Temple and Schur bounds for Fe₄ as a sulfide-bridged cubane

All 4 sites are Fe³⁺ (s = 5/2). H = Σ J Sᵢ·Sⱼ over 6 bonds (model values, cm⁻¹):
J = 250 on 2–3
J = 200 on 1–3, 1–4, 2–4
J = 170 on 3–4
J = 150 on 1–2
Bound E(S), the lowest energy of total spin S, and find the ground state's spin.

Bounds are rounded outwards (lower ones down, upper ones up), and the squared elements w and the terms of Schur's sum are rounded up. Errors and differences come from the printed numbers.

With S(…) summing spins, H is H₀ = 150 S₁·S₂ + 170 S₃·S₄ + 200 S(1,2)·S(3,4) plus V = 50 S₂·S₃. If S(1,2) and S(3,4) have spins a and b, H₀ has Kambe's levels ε = −25 a(a+1) − 15 b(b+1) + 100 S(S+1) − 2800. Also 50 S₂·S₃ ≥ −50×(5/2)×(5/2 + 1) = −437.5.

By Weyl, a sector's nth level is at least its nth ε − 437.5; ρ is this bound for n = 2. Its first Kambe state has ⟨H⟩ = η ≥ E, where each bond of V adds J × projection factors × the dot product of the groups it joins. V's squared elements w to other states follow from 6j symbols, and only nonzero ones are listed. Temple gives E ≥ η − Σw/(ρ − η) if η < ρ. The Schur complement gives E ≥ L if L < ρ and Σ w/(ε − 437.5 − L) ≤ η − L.

S = 0, 6 multiplets: (a, b) = (5, 5) at ε = −4000, (4, 4) at −3600, (3, 3) at −3280, (2, 2) at −3040, …
  η = −4000 + 50×(1/2)×(1/2)×(−30) = −4375, and ρ = −4037.5.
  To (4, 4) at −3600: w = 50²×275/144 < 4774.4
  Temple: E ≥ −4375 − 4774.4/337.5 ≥ −4389.15.
  Schur: L = −4388.6 works, as 4774.4/351.1 ≤ 13.5985 ≤ 13.6.

S = 1, 15 multiplets: (a, b) = (5, 5) at ε = −3800, (5, 4) at −3650, (4, 5) at −3550, (4, 4) at −3400, …
  η = −3800 + 50×(1/2)×(1/2)×(−29) = −4162.5, and ρ = −4087.5.
  To (5, 4) at −3650: w = 50²×3/8 = 937.5
  To (4, 5) at −3550: w = 50²×3/8 = 937.5
  To (4, 4) at −3400: w = 50²×11/6 < 4584
  Temple: E ≥ −4162.5 − 6459/75 ≥ −4248.62, worse than Weyl's −4237.5.
  Schur: L = −4189.38 works, as 937.5/101.88 + 937.5/201.88 + 4584/351.88 ≤ 9.203 + 4.644 + 13.028 = 26.875 ≤ 26.88.

Diagonalization certifies −4384.2316 ≤ E(0) ≤ −4384.2315. Errors from that upper end, relative to η − E ≈ −4375 + 4384.2315 = 9.2315, with Schur and Ritz keeping the lowest Kambe states exactly:
  Weyl: ≥ −4437.5 (577%)
  Temple: ≥ −4389.15 (53%)
  1 state: ≥ −4388.6 (47%), ≤ −4375 (100%)
  2 states: ≥ −4384.36 (1.4%), ≤ −4383.94 (3.2%)
  3 states: ≥ −4384.2344 (0.031%), ≤ −4384.2241 (0.080%)
Second-order perturbation theory, −4375 − 4774.4/400 ≈ −4386.94, is too low by 29% of η − E.

For other spins Weyl gives E(2) ≥ −3837.5 from (5, 5), E(3) ≥ −3237.5 from (5, 5), E(4) ≥ −2437.5 from (5, 5), and no less for the rest. So S = 0 is lowest, by between −4189.38 + 4384.2315 = 194.8515 and −4162.5 + 4384.2316 = 221.7316 cm⁻¹.